A ring of 14 squares around 1/2 of a flux quantum

· A B C ·
· D ○ E F
G H I J K
L M N · ·

A flux f = 1/2 threads the hole ○, and the lettered unit squares are field-free, with Neumann walls. Bound the lowest eigenvalue λ₁ of the continuum magnetic Laplacian.

Bounds, including those on the difference between two levels, are rounded outwards (lower ones down, upper ones up). Gaps and that difference come from the printed bounds.

For an upper bound, let ψ have constant modulus, and let its phase change only across the strips from the hole to the outside: B and D of length 1; EF and IN of length 2. They add like resistors, to Σ1/length = 3, so λ₁ ≤ π²/(14×3) ≤ 0.235.

From below, split ψ into its means on the squares and a remainder, which costs at least π². That gives 1/λ₁ ≤ 1/a + 1/π², where a is the lowest level of the squares' graph Laplacian, with the phase π on HI and MN. Less 0.0651, that matrix has these Gaussian pivots:

square | neighbours | diagonal | pivot
A | B D | 1.9349 | 1.935
B | A C | 1.9349 | 1.418
C | B E | 1.9349 | 1.230
D | A H | 1.9349 | 1.122
E | C F J | 2.9349 | 2.043
F | E K | 1.9349 | 1.446
G | H L | 1.9349 | 1.935
H | D G I M | 3.9349 | 2.481
I | H J N | 2.9349 | 2.532
J | E I K | 2.9349 | 1.926
K | F J | 1.9349 | 0.319
L | G M | 1.9349 | 1.292
M | H L N | 2.9349 | 1.268
N | I M | 1.9349 | 0.00078

All 14 are positive, so a > 0.0651 and λ₁ ≥ 0.0646. On Crouzeix–Raviart triangles of diameter h:

h | edges | Liu's bound | linear Ritz | gap/Ritz | time
1 | 95 | 0.074 | 0.101 | 27% | 20 ms
1/2 | 358 | 0.0808 | 0.0911 | 11% | 30 ms
1/4 | 1388 | 0.0836 | 0.0877 | 4.7% | 60 ms
1/8 | 5464 | 0.0847 | 0.0864 | 2.0% | 0.2 s

Given Liu's bound on a higher level, Lehmann–Goerisch with quartic elements encloses two.

f | graph bound | given | λ₁ | λ₂ | strips' bound
1/10 | 0.00373 | λ₃ ≥ 0.575 | 0.004929 to 0.004930 | 0.3157 to 0.3158 | π²/1050 ≤ 0.00940
1/5 | 0.0146 | λ₃ ≥ 0.598 | 0.01938 to 0.01939 | 0.2797 to 0.2798 | 2π²/525 ≤ 0.0376
3/10 | 0.0318 | λ₃ ≥ 0.622 | 0.04209 to 0.04211 | 0.2350 to 0.2351 | 3π²/350 ≤ 0.0846
2/5 | 0.0524 | λ₃ ≥ 0.638 | 0.06923 to 0.06925 | 0.1924 to 0.1925 | 8π²/525 ≤ 0.151
9/20 | 0.0611 | λ₃ ≥ 0.643 | 0.08068 to 0.08069 | 0.1769 to 0.1770 | 27π²/1400 ≤ 0.191
1/2 | 0.0646 | λ₃ ≥ 0.644 | 0.08552 to 0.08553 | 0.1707 to 0.1708 | π²/42 ≤ 0.235

At f = 1/2 they avoid crossing by 0.0851 to 0.0853, and the lower quartic state has these probabilities, in percent and uncertified:

   ·  1.2  0.2  1.7    ·
   ·  4.6    ○  4.9  6.2
11.4  9.6  9.3  7.9  7.5
12.5 11.8 11.2    ·    ·